Bounding an observable with 2-RDM conditions: 5 electrons in 6 orbitals of C₆⁺ as a straight chain with spacing 1.55 Å

C₆⁺, as a straight chain with spacing 1.55 Å. It lies along z. We keep 5 electrons in 6 localized ROHF/6-31G orbitals of the doublet, and freeze the other 30. Filled in the mean field: 1 = σ(C4–C5), 2 = πy(C4–C5). Half filled: 3 = px(C1) − px(C3) − px(C4) + px(C6). Empty: 4 = πy*(C4–C5), 5 = πx*(C3–C4), 6 = σ*(C4–C5).

H = Σ h_pq E_pq + ½ Σ (pq|rs)(E_pq E_rs − δ_qr E_ps), where E_pq = a_p†a_q + b_p†b_q, and a and b annihilate up and down electrons. Our bounds are for this finite model, defined by these rounded integrals, with h_pq = h_qp, (pq|rs) = (qp|rs) = (rs|pq) and all others zero. All energies are in millihartree.
h11 = −2860, h22 = −2086, h33 = −1575, h44 = −1972, h55 = −1613, h66 = −1976, h16 = −30, h24 = −48, h35 = −351
(11|11) = 660, (11|22) = 445, (11|33) = 272, (11|44) = 479, (11|55) = 366, (11|66) = 645, (22|22) = 389, (22|33) = 249, (22|44) = 420, (22|55) = 306, (22|66) = 456, (33|33) = 264, (33|44) = 267, (33|55) = 310, (33|66) = 277, (44|44) = 471, (44|55) = 343, (44|66) = 507, (55|55) = 437, (55|66) = 369, (66|66) = 680
(12|12) = 53, (13|13) = 10, (14|14) = 31, (15|15) = 25, (16|16) = 154, (23|23) = 5, (24|24) = 134, (25|25) = 7, (26|26) = 26, (34|34) = 6, (35|35) = 91, (36|36) = 10, (45|45) = 10, (46|46) = 43, (56|56) = 24
(11|16) = 12, (11|24) = 15, (11|35) = 111, (22|16) = −2, (22|24) = −3, (22|35) = 74, (33|16) = 27, (33|24) = 31, (44|16) = 5, (44|24) = 6, (44|35) = 84, (55|16) = 67, (55|24) = 72, (66|16) = −18, (66|24) = −10, (66|35) = 115
(12|14) = 8, (12|26) = 2, (12|46) = 44, (13|15) = 15, (13|36) = 7, (13|56) = 12, (14|26) = 27, (14|46) = 6, (15|36) = 12, (15|56) = 21, (16|24) = 109, (16|35) = 18, (23|25) = 5, (23|34) = 3, (23|45) = 4, (24|35) = 10, (25|34) = 4, (25|45) = 6, (34|45) = 7, (36|56) = 15

We want two-sided bounds on A = E61, the one-electron density matrix element between σ(C4–C5) and σ*(C4–C5), in the lowest doublet. Which conditions matter for it? The variational 2-RDM (two-electron reduced density matrix) lower bound, or bootstrap, is a semidefinite program. Its unknowns are the one- and two-body moments (expectation values), and it minimizes ⟨H⟩ under conditions that the true state meets. The moments that it finds, the minimizer, need not be those of any state. They can be taken real, and averaged over spin rotations and the changes of orbitals' signs that leave H unchanged. For an open shell, averaging over rotations makes the program smaller but the bound weaker. We start with the sum rules ⟨N⟩ = 5, ⟨E_pq N⟩ = 5⟨E_pq⟩ and ⟨S²⟩ = ¾, and with ⟨O†O⟩ ≥ 0 for every O that removes two electrons (the P condition), adds two (Q) or moves one (G). To bound A, we minimize ⟨A⟩ or ⟨−A⟩ instead, with the ceiling ⟨H⟩ ≤ −7780.02, which is just above the energy of CI in the configurations 221000, 201200, 111101, 021002, 211100, 001202, 021200, 120011, 201002, 210110, 121001 and 021020. We build several such CI states with the help of the exact eigenvector, and pick one with a small error. At each step we try further conditions, going on to larger ones, up to a limit, if none gains much. We shortlist them by their results, and from that list keep the cheapest that narrows the range at least half as much as the best. Tables also give the gain in the energy bound.

For orbital 1, say, α1 = a1†a1, β1 = b1†b1, α1′ = 1 − α1, n1 = E11, m1 = 2 − n1, q1 = n1 − 1, S1 is its spin, and z1 and s1 project on zero and single occupation. A configuration lists the number of electrons in each orbital. We compare with a trial state, here the lowest doublet eigenvector, at −7780.409. Its main configurations, with their weights rounded down, are 221000 93.7%, 201200 4.2%, 111101 1.2%, 021002 0.50%, 211100 0.08%, 001202 0.06%. Numbers are computed in floating point unless they are called proved. Proved bounds are rounded outwards. Unproved energies and gains can be off by 1 in their last digit, as we round them so that they add up. Working uses the printed numbers, an expectation value given without working uses the unrounded moments, and a 0 may be a small number rounded.

The trial state has ⟨A⟩ = −0.0081. Adding λA to H, made Hermitian, would change its energy by λ⟨A⟩ − ½χλ² to second order, with χ = 0.871 per hartree. So actual states with a small extra energy g can shift ⟨A⟩ by about √(2χg). P, Q and G bound the energy by −7785.186, which is g = 5.166 below the ceiling, and that suggests a range of ±0.0949. Diagonalizing H + λA for all λ shows that actual doublet states within that g shift it by −0.0946 and +0.0950 at most.

Step 1. The range is −0.1018 to 0.0877, a width of 0.1895. We always look at the end that is further from the trial state's value. Here that is the upper end, the minimizer of ⟨−A⟩. We show a few of the moments, rounded, in units of 10⁻⁴. We mostly pick ones that differ a lot from the trial state's, or that A or a test below depends on.
moment | meaning | trial state | minimizer
m2 | holes in πy(C4–C5) | 997 | 1199
z1 | σ(C4–C5) empty | 63 | 82
S1·S2 | spin correlation of σ(C4–C5) and πy(C4–C5) | −66 | −112
S3·S4 | spin correlation of orbital 3 and πy*(C4–C5) | −1 | −56
E61 | an electron from σ(C4–C5) to σ*(C4–C5) | −81 | 877
E61m1 | an electron from σ(C4–C5) to σ*(C4–C5), times holes in σ(C4–C5) | 10 | −60
E41E62 | electrons from σ(C4–C5) to πy*(C4–C5) and from πy(C4–C5) to σ*(C4–C5) | −103 | −300
Against the trial state, the minimizer changes the terms of H that move no electrons by +9.84. Among the others, it saves most on moving two electrons from σ(C4–C5) and πy(C4–C5) to πy*(C4–C5) and σ*(C4–C5) (−4.71).

In the first two steps we search separately for broken equations ⟨[H, E_pq]⟩ = 0, and may reserve a numbered test for one of them, even if other kinds of test promise more. To find the other numbered tests, we scan thousands of simple inequalities at the minimizer, and pick a few that it breaks, favouring short ones with a large estimated gain.

(1) An eigenstate's energy doesn't change to first order when σ*(C4–C5) is rotated into σ(C4–C5), so ⟨[H, E16]⟩ = 0. We write out the commutator's largest terms, with the moments as plain numbers, and add the others last.
⟨[H, E16]⟩ = ⟨−1231 E61 − 365 E42 + 25 E61E42 + 30 E61² + 293 E61m1 + 273 E61n6 − 21 E51² + …⟩ = −1231(0.0877) − 365(−0.039) + 25(−0.2024) + 30(−0.146) + 293(−0.006) + 273(−0.0058) − 21(−0.0674) + (−0.53) ≈ −105.62, which is impossible.

(2) The spin of σ(C4–C5) can't pair fully with πy(C4–C5) and σ*(C4–C5) at once. They have spin j ≤ 1, and its product with a spin ½ is at least −(j + 1)/2. So S1·(S2 + S6) ≥ −s1.
⟨s1 + S1·S2 + S1·S6⟩ = 142 + (−112) + (−91) = −61, which is impossible. The trial state gives 5.4.

Erdahl's T2 condition is ⟨O†O + OO†⟩ ≥ 0 for any sum O of products of a creator followed by two annihilators. The three-body terms cancel.
(3) This tests the spins and occupations of σ(C4–C5), πy(C4–C5) and σ*(C4–C5) with the T2 operators u = b1†a1a6 and v = b2†a2a6, writing (u,v) for ⟨u†v + vu†⟩.
(u,u) = ⟨α1β1′α6 + α1′β1α6′⟩ = ⟨½ m1 − z1 + ⅔ S1·S6⟩ = ½(306) − 82 + ⅔(−91) ≈ 10.3
(v,v) = ⟨α2β2′α6 + α2′β2α6′⟩ = ⟨½ m2 − z2 + ⅔ S2·S6⟩ = ½(1199) − 444 + ⅔(40) ≈ 182
(u,v) = ⟨−a1†b2†b1a2⟩ = ⟨⅔ S1·S2⟩ = ⅔(−112) ≈ −75
For O = 5u + 2v, (O,O) = 25(10.3) + 4(182) + 20(−75) = −514.5, which is impossible. The trial state gives 127.

T1 is like T2, but for products of three annihilators. T2′ extends T2 by letting each of its two squares add its own single annihilators, on any of the same orbitals, to O. Braces limit O to some orbitals. Three sets in braces give the orbitals for each of O's three factors. We can ask that a few orbitals have a positive reduced density matrix, with only the electron numbers and spins that the other orbitals can complete. Its higher moments are new unknowns, shared with any other condition on those orbitals. A triangle inequality says that the probabilities of an occupation pattern on three spin orbitals and of its opposite have a nonnegative sum. The Brillouin conditions are ⟨[H, E_pq]⟩ = 0, which holds in any eigenstate.
A condition's cost is its number of Lagrange multipliers: one for an equation or inequality, and r(r + 1)/2 for each spin block with r rows, which makes 2034 for P, Q and G.
To search for good orbitals for a type of condition, we estimate the gains of many choices for the end that we look at, solve with up to three of the most promising, and list the best for that end. Other candidates may just take the orbitals of a numbered test. In all we solve with 16 conditions, and list 10.
condition | cost | energy gain | least ⟨A⟩ | greatest ⟨A⟩ | width
(2) alone | 1 | 0.672 | −0.0975 | 0.0820 | 0.1795
(1) alone | 1 | 0.000 | −0.0441 | 0.0296 | 0.0737
(3) with any coefficients | 3 | 0.485 | −0.0978 | 0.0829 | 0.1807
density matrix of {1,3} | 15 | 0.092 | −0.1010 | 0.0867 | 0.1877
Brillouin conditions | 15 | 0.000 | −0.0217 | 0.0049 | 0.0266
T2 on {1,2}†{6}{1,2} | 46 | 0.550 | −0.0971 | 0.0824 | 0.1795
T2′ on {1,3} | 81 | 0.071 | −0.1012 | 0.0868 | 0.1880
T1 on {1,4}{2,6}{4,6} | 88 | 1.038 | −0.0931 | 0.0786 | 0.1717
T1 on {1,2,4,6} | 220 | 1.324 | −0.0885 | 0.0744 | 0.1629
all triangle inequalities | 440 | 0.704 | −0.0953 | 0.0819 | 0.1772
The Brillouin conditions close 0% of the energy gap, but 86% of the range. We keep (1) alone.

Step 2. We look at the upper end, the minimizer of ⟨−A⟩.
moment | meaning | trial state | minimizer
z1 | σ(C4–C5) empty | 63 | 90
S3·S4 | spin correlation of orbital 3 and πy*(C4–C5) | −1 | −81
E42 | an electron from πy(C4–C5) to πy*(C4–C5) | 102 | −1146
E61 | an electron from σ(C4–C5) to σ*(C4–C5) | −81 | 296
E61E42 | electrons from σ(C4–C5) to σ*(C4–C5) and from πy(C4–C5) to πy*(C4–C5) | −1857 | −2055

(4) An eigenstate's energy doesn't change to first order when πy(C4–C5) is rotated into πy*(C4–C5), so ⟨[H, E42]⟩ = 0.
⟨[H, E42]⟩ = ⟨521 E42 + 365 E61 − 299 E42m2 − 217 E42n4 + 9 E42² − 218 E61m2 − 218 E61n4 + …⟩ = 521(−0.1146) + 365(0.0296) − 299(0.0229) − 217(0.0244) + 9(−0.3763) − 218(0.0095) − 218(0.0093) + (−0.19) ≈ −68.72, which is impossible.

(5) W = S1·S2 − S1·S4 vanishes unless σ(C4–C5) has an unpaired electron. If only orbital 2 has one too, W ≥ −¾, and if only 4 has, W ≥ −¼. If both have, W is 0 in the quartet and ±½√3 in the doublets. So, rounding down, W ≥ −⅞ s1.
⟨⅞ s1 + S1·S2 − S1·S4⟩ = ⅞(96) + (−104) − 44 = −64, which is impossible. The trial state gives 15.5.

Doublet or quartet limits O to that spin.
We solve with 13 conditions, and list 8.
condition | cost | energy gain | least ⟨A⟩ | greatest ⟨A⟩ | width
(5) alone | 1 | 0.417 | −0.0428 | 0.0279 | 0.0707
(4) alone | 1 | 0.000 | −0.0223 | 0.0056 | 0.0279
Brillouin conditions | 15 | 0.000 | −0.0217 | 0.0049 | 0.0266
quartet T2 on {1,2,6} | 45 | 0.838 | −0.0411 | 0.0264 | 0.0675
density matrix of {1,2,4} | 104 | 0.560 | −0.0422 | 0.0275 | 0.0697
T1 on {1,4,6}{2,4,6}{2,4,6} | 163 | 1.267 | −0.0388 | 0.0242 | 0.0630
T1 on {1,2,4,6} | 220 | 1.324 | −0.0381 | 0.0240 | 0.0621
density matrices of {1,2,4}, {1,2,6} and {1,4,6} | 312 | 1.714 | −0.0372 | 0.0226 | 0.0598
We keep (4) alone.

Step 3. We look at the lower end, the minimizer of ⟨A⟩.
moment | meaning | trial state | minimizer
m2 | holes in πy(C4–C5) | 997 | 1548
s3 | orbital 3 singly occupied | 9991 | 9697
z1 | σ(C4–C5) empty | 63 | 122
E61 | an electron from σ(C4–C5) to σ*(C4–C5) | −81 | −223
E61² | a pair from σ(C4–C5) to σ*(C4–C5) | −1482 | −1880

(6) This tests the spins and occupations of σ(C4–C5), πy(C4–C5) and σ*(C4–C5) with the T2 operators u = b1†a1a6 and v = b2†a2a6.
(u,u) = ⟨α1β1′α6 + α1′β1α6′⟩ = ⟨½ m1 − z1 + ⅔ S1·S6⟩ = ½(346) − 122 + ⅔(−59) ≈ 11.7
(v,v) = ⟨α2β2′α6 + α2′β2α6′⟩ = ⟨½ m2 − z2 + ⅔ S2·S6⟩ = ½(1548) − 570 + ⅔(45) = 234
(u,v) = ⟨−a1†b2†b1a2⟩ = ⟨⅔ S1·S2⟩ = ⅔(−130) ≈ −87
For O = 3u + v, (O,O) = 9(11.7) + 234 + 6(−87) ≈ −183, which is impossible. The trial state gives 60.

(7) An odd number of electrons in πy(C4–C5) leaves a net spin. With Y = m2 − 1 and T = 2 S1 + S2, Y + 2Tz is odd, so its square is at least 1, and averaging over rotations gives 3Y² + 4T² ≥ 3.
⟨Y²⟩ = ⟨1 − m2 + 2 z2⟩ = 10000 − 1548 + 2(570) = 9592
⟨T²⟩ = ⟨3 s1 + ¾ s2 + 4 S1·S2⟩ = 3(103) + ¾(408) + 4(−130) = 95
⟨3Y² + 4T² − 3⟩ = 3(9592) + 4(95) − 30000 = −844, which is impossible. The trial state gives 480.

The stability condition is ⟨[O†, [H, O]]⟩ ≥ 0 for every combination O of the E_pq, which keeps N and S and so can't lower the energy.
We solve with 16 conditions, and list 10.
condition | cost | energy gain | least ⟨A⟩ | greatest ⟨A⟩ | width
(7) alone | 1 | 0.262 | −0.0216 | 0.0053 | 0.0269
(6) with any coefficients | 3 | 0.485 | −0.0215 | 0.0047 | 0.0262
Brillouin conditions | 15 | 0.000 | −0.0217 | 0.0049 | 0.0266
density matrix of {1,2} | 15 | 0.262 | −0.0216 | 0.0053 | 0.0269
T2 on {1,2}†{6}{1,2} | 46 | 0.550 | −0.0215 | 0.0047 | 0.0262
T2′ on {1,6}†{2}{1,6} | 115 | 0.784 | −0.0205 | 0.0044 | 0.0249
T2 on {1,6}†{1,6}{2,4} | 172 | 1.328 | −0.0183 | 0.0028 | 0.0211
density matrices of {1,2,4}, {1,2,6} and {1,4,6} | 312 | 1.714 | −0.0179 | 0.0027 | 0.0206
T2′ on {1,2,6} | 606 | 0.918 | −0.0203 | 0.0044 | 0.0247
stability condition | 666 | 0.000 | −0.0223 | 0.0056 | 0.0279
The Brillouin conditions close 0% of the energy gap, and 5% of the range. We keep T2 on {1,6}†{1,6}{2,4}.

Step 4. We look at the upper end, the minimizer of ⟨−A⟩.
moment | meaning | trial state | minimizer
m1q3 | holes in σ(C4–C5) times excess electrons in orbital 3 | −1 | −58
S2·S3 | spin correlation of πy(C4–C5) and orbital 3 | −7 | −140
S3·S4 | spin correlation of orbital 3 and πy*(C4–C5) | −1 | 176
E61 | an electron from σ(C4–C5) to σ*(C4–C5) | −81 | 28
E61E42 | electrons from σ(C4–C5) to σ*(C4–C5) and from πy(C4–C5) to πy*(C4–C5) | −1857 | −2096

(8) The spin of orbital 3 can couple to πy*(C4–C5) only while that holds one electron, and S3·S4 is −¾ in a singlet and ¼ in a triplet. So S3·S4 ≤ ¼ s4.
⟨¼ s4 − S3·S4⟩ = ¼(129) − 176 ≈ −144, which is impossible. The trial state gives 35.

(9) An orbital that is empty or doubly occupied acts as a spin ½ (Anderson's pseudospin), which adding a pair flips. W = ¼[(n1 − 1)(n3 − 1) − (E13² + E31²)] is a product of the pseudospins of σ(C4–C5) and orbital 3. It is ¼ or −¾ if neither is singly occupied, and otherwise 0. So W ≤ ¼(1 − s3).
⟨¼(1 − s3) − W⟩ = ⟨¼ − ¼ q3 − ¼ s3 + ¼ m1q3 + ½ E31²⟩ = 2500 − ¼(26) − ¼(9953) + ¼(−58) + ½(−22) = −20.25, which is impossible. The trial state gives 3.9.

We solve with 17 conditions, and list 10. From a long list like this one we also drop some at random, but never the best of all for that end.
condition | cost | energy gain | least ⟨A⟩ | greatest ⟨A⟩ | width
density matrix of {1,3} | 15 | 0.013 | −0.0183 | 0.0027 | 0.0210
density matrix of {3,4} | 15 | 0.001 | −0.0183 | 0.0027 | 0.0210
Brillouin conditions | 15 | 0.000 | −0.0177 | 0.0023 | 0.0200
(8) for every choice of orbitals | 30 | 0.029 | −0.0183 | 0.0027 | 0.0210
quartet T2 on {1,2,4,6} | 300 | 0.443 | −0.0175 | 0.0016 | 0.0191
T1 on {1,4,6}{2,5,6}{1,2,4,5} | 721 | 0.887 | −0.0164 | 0.0008 | 0.0172
quartet T2 on {1,2,4,5}†{1,4,5,6}{2,4,5,6} | 820 | 0.608 | −0.0176 | 0.0013 | 0.0189
T1 on {1,2,4,5,6} | 875 | 0.909 | −0.0162 | 0.0005 | 0.0167
T2′ on {1,2,4,6}†{1,2,6}{1,4,6} | 2380 | 1.299 | −0.0159 | −0.0001 | 0.0158
T2 on {1,2,4,6} | 2380 | 1.009 | −0.0163 | 0.0002 | 0.0165
We keep T1 on {1,4,6}{2,5,6}{1,2,4,5}.

Step 5. We look at the upper end, the minimizer of ⟨−A⟩.
moment | meaning | trial state | minimizer
S1·S3 | spin correlation of σ(C4–C5) and orbital 3 | 0 | 35
S3·S4 | spin correlation of orbital 3 and πy*(C4–C5) | −1 | 175
S3·S6 | spin correlation of orbital 3 and σ*(C4–C5) | −2 | −89
E61 | an electron from σ(C4–C5) to σ*(C4–C5) | −81 | 8
E61E42 | electrons from σ(C4–C5) to σ*(C4–C5) and from πy(C4–C5) to πy*(C4–C5) | −1857 | −2006

(10) While orbital 3 holds one electron, the other orbitals have spin 0 or 1, to make ½ in all. Then S3·S = ½(S² + S3² − (S − S3)²) is ¾ or −¼. So S3·S ≤ ¾ s3.
⟨S3·S⟩ = ⟨¾ s3 + S1·S3 + S2·S3 + S3·S4 + S3·S5 + S3·S6⟩ = ¾(9909) + 35 + (−77) + 175 + (−16) + (−89) ≈ 7460
⟨¾ s3 − S3·S⟩ = ¾(9909) − 7460 = −28.25, which is impossible. The trial state gives 9.4.

We solve with 20 conditions, and list 10.
condition | cost | energy gain | least ⟨A⟩ | greatest ⟨A⟩ | width
(10) alone | 1 | 0.038 | −0.0164 | 0.0007 | 0.0171
(10) for every choice of orbitals | 6 | 0.038 | −0.0164 | 0.0006 | 0.0170
Brillouin conditions | 15 | 0.000 | −0.0159 | 0.0002 | 0.0161
T2 on {2,4}†{3}{2,4} | 46 | 0.034 | −0.0161 | 0.0006 | 0.0167
density matrices of {1,3,4}, {2,3,4}, {3,4,5} and {3,4,6} | 416 | 0.160 | −0.0159 | 0.0003 | 0.0162
all triangle inequalities | 440 | 0.000 | −0.0164 | 0.0007 | 0.0171
T1 on {1,4,5}{1,3,4,5}{2,3,4,5,6} | 1411 | 0.819 | −0.0151 | −0.0009 | 0.0142
density matrices of {1,2,4,6} and {2,3,4,6} | 1692 | 1.258 | −0.0138 | −0.0019 | 0.0119
all of T1 | 2695 | 1.051 | −0.0144 | −0.0015 | 0.0129
T2′ on {1,2,3,4,6}†{1,2,3,4}{1,3,4,6} | 9150 | 0.966 | −0.0146 | −0.0018 | 0.0128
We keep T1 on {1,4,5}{1,3,4,5}{2,3,4,5,6}.

Step 6. We look at the upper end, the minimizer of ⟨−A⟩. The unit is now 10⁻⁵.
moment | meaning | trial state | minimizer
n5 | electrons in πx*(C3–C4) | 132 | 462
s3 | orbital 3 singly occupied | 99914 | 99444
z1 | σ(C4–C5) empty | 633 | 707
E61 | an electron from σ(C4–C5) to σ*(C4–C5) | −808 | −93
E61E42 | electrons from σ(C4–C5) to σ*(C4–C5) and from πy(C4–C5) to πy*(C4–C5) | −18566 | −19569

(11) This tests the amplitude for moving a pair from πy(C4–C5) to πy*(C4–C5) with the T2 operators u = b1†a1a6, v = b2†a1a4 and w = b4†a1a2.
(u,u) = ⟨α1β1′α6 + α1′β1α6′⟩ = ⟨½ m1 − z1 + ⅔ S1·S6⟩ = 232
(v,v) = ⟨α1β2′α4 + α1′β2α4′⟩ = ⟨½ m1 − ¼ m1m2 − ¼ m1n4 + ¼ m2n4 + ⅓ S1·S2 + ⅓ S1·S4 + ⅓ S2·S4⟩ = 4680
(w,w) = ⟨α1α2β4′ + α1′α2′β4⟩ = ⟨1 − ½ m1 − ½ m2 − ½ n4 + ¼ m1m2 + ¼ m1n4 + ¼ m2n4 + ⅓ S1·S2 + ⅓ S1·S4 + ⅓ S2·S4⟩ = 93701
(u,v) = ⟨−a6†b2†b1a4⟩ = ⟨−⅓ E21E64 − ⅙ E61E24⟩ = 975
(u,w) = ⟨−a6†b4†b1a2⟩ = ⟨−⅓ E41E62 − ⅙ E61E42⟩ = 3295
(v,w) = ⟨−a4†b4†b2a2⟩ = ⟨−½ E42²⟩ = 19845
For O = 13u − 7v + w, (O,O) = 169(232) + 49(4680) + 93701 − 182(975) + 26(3295) − 14(19845) = −7381, which is impossible. The trial state gives 5275.

We solve with 16 conditions, and list 10.
condition | cost | energy gain | least ⟨A⟩ | greatest ⟨A⟩ | width
(11) alone | 1 | 0.022 | −0.0151 | −0.0010 | 0.0141
(11) with any coefficients | 6 | 0.028 | −0.0151 | −0.0011 | 0.0140
Brillouin conditions | 15 | 0.000 | −0.0147 | −0.0014 | 0.0133
quartet T2 on {1,2,4,6} | 300 | 0.075 | −0.0150 | −0.0013 | 0.0137
all triangle inequalities | 440 | 0.000 | −0.0151 | −0.0009 | 0.0142
density matrix of {1,2,4,6} | 846 | 0.746 | −0.0135 | −0.0029 | 0.0106
T1 on {1,2,4,5,6} | 875 | 0.015 | −0.0150 | −0.0011 | 0.0139
T2 on {1,2,6}†{1,4,6}{1,2,4,6} | 1206 | 0.113 | −0.0151 | −0.0013 | 0.0138
all of T1 | 2695 | 0.232 | −0.0144 | −0.0015 | 0.0129
quartet T2 on {1,2,3,4,5}†{1,3,4,5,6}{2,3,4,5,6} | 2850 | 0.354 | −0.0146 | −0.0020 | 0.0126
We keep the density matrix of {1,2,4,6}.

For comparison, we add whole conditions to P, Q and G in place of ours.
condition | cost | energy gap | width | width with the Brillouin conditions too
all of T1 | 2695 | 1.724 | 0.1211 | 0.0129
all of T2′ | 30201 | 0.205 | 0.0643 | 0.0063

For the member of the multiplet with Sz = S, which S₊ annihilates, instead of the average over rotations, P, Q and G alone would cost 5772 and leave an energy gap of 3.091.

For the conditions that we kept, the Lagrange multipliers write A and −A as constants plus terms with nonnegative expectation values (sum-of-squares certificates, too long to print). Rounding them and the trial state, checking in exact arithmetic and rounding the result outwards proves −0.0136 ≤ ⟨A⟩ ≤ −0.0028.